Lehmann's bounds on four ¹A′ levels of BeHeH⁵⁺ (isosceles triangle with apex angle 120°, R = 0.6 bohr)

Two electrons move in the continuum around fixed nuclei: He and H are each a distance R from Be, at an angle of 120°, where R = 0.6. In atomic units Ĥ = h₁ + h₂ + 1/r₁₂, with h = −∇²/2 − 2/r_He − 4/r_Be − 1/r_H. Energies omit the nuclear repulsion, 4/0.6 + 8/0.6 + 2/1.039 ≈ 21.925. The point group is Cs, with He at (0.48, 0, 0), Be at (−0.12, −0.09, 0) and H at (−0.49, 0.37, 0). In the sector ¹A′ (totally symmetric), the levels are E₀ ≤ E₁ ≤ …, with each multiplet counted once. Enclose the lowest few together.

Energy bounds are rounded outwards (lower ones and ρ down, upper ones up), and certified gaps are rounded up. Heights above E₀ and their percentages come from the printed bounds.

The states of h below −2 are counted by the eigenvalues above 1 of its Birman–Schwinger kernel. Expanding that in 1518 Sturmians, with a bound on the rest, shows that eigenvalue number 15 is at most 0.902, so there are only 14: 10×a′ + 4×a″. Gaussian orbitals |i⟩ approximate those, and 9×a′ + 4×a″ more allow for correlation. Bounds on their residuals prove h ≥ Σ eᵢ|i⟩⟨i| − 2(1 − P), where P projects on all 27. These are the main ones used below, with their radius about the centre of charge, their mean inverse distance from each kind of centre (which shows where they sit) and their e:

orbital | √⟨r²⟩ | ⟨1/r_He⟩ | ⟨1/r_Be⟩ | ⟨1/r_H⟩ | e
1a′ | 0.426 | 1.85 | 4.01 | 1.62 | −13.064
2a′ | 0.782 | 2.38 | 1.67 | 1.24 | −6.630
3a′ | 0.919 | 1.15 | 1.49 | 1.64 | −5.428
4a′ | 1.2 | 0.92 | 1.32 | 0.95 | −4.463
5a′ | 1.6 | 0.94 | 0.82 | 0.89 | −2.939
6a′ | 1.6 | 0.82 | 0.80 | 0.82 | −2.806
7a′ | 1.9 | 0.85 | 0.75 | 0.63 | −2.747

Without repulsion a configuration has its bare energy, the sum of its e. A state with an electron outside P is only known to lie above −13.064 − 2 = −15.064, a ceiling on every bound from these orbitals. Bazley's projection restores part of the repulsion: by Cauchy–Schwarz, 1/r₁₂ is at least the operator that is (Q r₁₂ Q)⁻¹ on a set Q of configurations and 0 elsewhere, so that replacement lowers every level.

Alone in Q, a configuration is lifted by 1/⟨r₁₂⟩, which is less than its true ⟨1/r₁₂⟩, while the others stay at their bare energies. The lowest few are:

sector | configuration | bare | ⟨r₁₂⟩ | bare + 1/⟨r₁₂⟩ | ⟨1/r₁₂⟩
¹A′ | (1a′)² | −13.064 − 13.064 = −26.128 | 0.5302 | −24.24 | 2.54
¹A′ | 1a′ 2a′ | −13.064 − 6.630 = −19.694 | 0.7598 | −18.38 | 1.77
¹A′ | 1a′ 3a′ | −13.064 − 5.428 = −18.492 | 0.8900 | −17.37 | 1.51
¹A′ | 1a′ 4a′ | −13.064 − 4.463 = −17.527 | 1.158 | −16.66 | 1.23
¹A′ | 1a′ 5a′ | −13.064 − 2.939 = −16.003 | 1.512 | −15.34 | 0.830
¹A′ | 1a′ 6a′ | −13.064 − 2.806 = −15.870 | 1.503 | −15.20 | 0.808
¹A′ | 1a′ 7a′ | −13.064 − 2.747 = −15.811 | 1.802 | −15.26 | 0.752

That projection supplies a ρ ≤ Eₙ. Take the lowest n Ritz functions ψ of K correlated Gaussians, with upper bounds λ and residuals r = (Ĥ − λ)ψ. If their matrix of (Ĥ − x)(Ĥ − ρ) has k negative eigenvalues, then at least k levels lie between x and ρ, so Eₙ₋ₖ > x. That is Lehmann's bound. Even with half its kinetic energy, h is certified to stay above −22. So with T the electrons' kinetic energy and any s > 0, Ĥ + c ≥ (T + s)/2 for c = 44 + s/2. Dividing the product by Ĥ + c gives a weighted bound, in which (ρ + c)μ takes the place of ‖r‖² when x is near λ, for a certified μ ≥ 2⟨r|(T + s)⁻¹|r⟩. For comparison, "one by one" estimates the gap from applying that to single functions from the top down, each taking as its ρ the better of the result for the level above and Bazley's bound on it.

¹A′ has 19·20/2 (a′⊗a′) + 8·9/2 (a″⊗a″) = 226 configurations. With Q made from the lowest orbitals:

orbitals | size of Q | E₀ ≥ | E₁ ≥ | E₂ ≥ | E₃ ≥ | E₄ ≥
1 | 1 | −24.242 | −19.694 | −18.492 | −17.527 | −16.003
2 | 3 | −24.210 | −18.492 | −18.354 | −17.527 | −16.003
3 | 6 | −24.186 | −18.354 | −17.527 | −17.349 | −16.003
4 | 7 | −24.180 | −18.354 | −17.527 | −17.348 | −16.003
6 | 16 | −24.129 | −18.339 | −17.342 | −16.611 | −15.870
9 | 31 | −24.124 | −18.298 | −17.337 | −16.607 | −15.654
14 | 65 | −24.104 | −18.297 | −17.294 | −16.570 | −15.332
20 | 126 | −24.056 | −18.206 | −17.227 | −16.546 | −15.290
27 | 226 | −23.869 | −18.119 | −17.147 | −16.442 | −15.255

Take n = 4, ρ = −15.255, s = 10 and c = 49. In brackets is each Ritz value's gap to its weighted lower bound, with both rounded outwards:

K | λ₀ | λ₁ | λ₂ | λ₃ | seconds
8 | −23.219 (10.681) | −17.401 (11.089) | −16.544 (10.762) | −15.913 (10.323) | 0.3
16 | −23.595 (1.165) | −17.815 (5.404) | −16.832 (5.865) | −16.232 (5.647) | 0.5
32 | −23.688 (0.274) | −17.980 (1.281) | −17.020 (2.157) | −16.342 (2.394) | 1.2
64 | −23.711 (0.057) | −18.020 (0.347) | −17.074 (0.507) | −16.386 (0.726) | 3.4
128 | −23.716 (0.013) | −18.031 (0.055) | −17.086 (0.110) | −16.397 (0.117) | 9.8
256 | −23.7173 (0.0016) | −18.0329 (0.0076) | −17.089 (0.015) | −16.399 (0.019) | 41

At K = 256, the certified gaps compare with the estimates from the matrix's diagonal alone:

level | ‖r‖²/(ρ − λ) | unweighted gap | μ(ρ + c)/(ρ − λ) | weighted gap | one by one
E₀ | 5.34/8.4623 ≈ 0.63 | 0.66 | 0.000353·33.745/8.4623 ≈ 0.0014 | 0.0016 | 0.0019
E₁ | 5.68/2.7779 ≈ 2.0 | 2.7 | 0.000615·33.745/2.7779 ≈ 0.0075 | 0.0076 | 0.022
E₂ | 5.50/1.834 ≈ 3.0 | 3.1 | 0.000774·33.745/1.834 ≈ 0.014 | 0.015 | 0.038
E₃ | 4.94/1.144 ≈ 4.3 | 3.7 | 0.000616·33.745/1.144 ≈ 0.018 | 0.019 | 0.018

level | leading configurations (uncertified) | best enclosure | height above E₀
E₀ | (1a′)² 98% | [−23.7189, −23.7173] | —
E₁ | 1a′ 2a′ 97% | [−18.0405, −18.0329] | [5.6768, 5.6860] (±0.081%)
E₂ | 1a′ 3a′ 96% | [−17.104, −17.089] | [6.6133, 6.6299] (±0.13%)
E₃ | 1a′ 4a′ 95% | [−16.418, −16.399] | [7.2993, 7.3199] (±0.14%)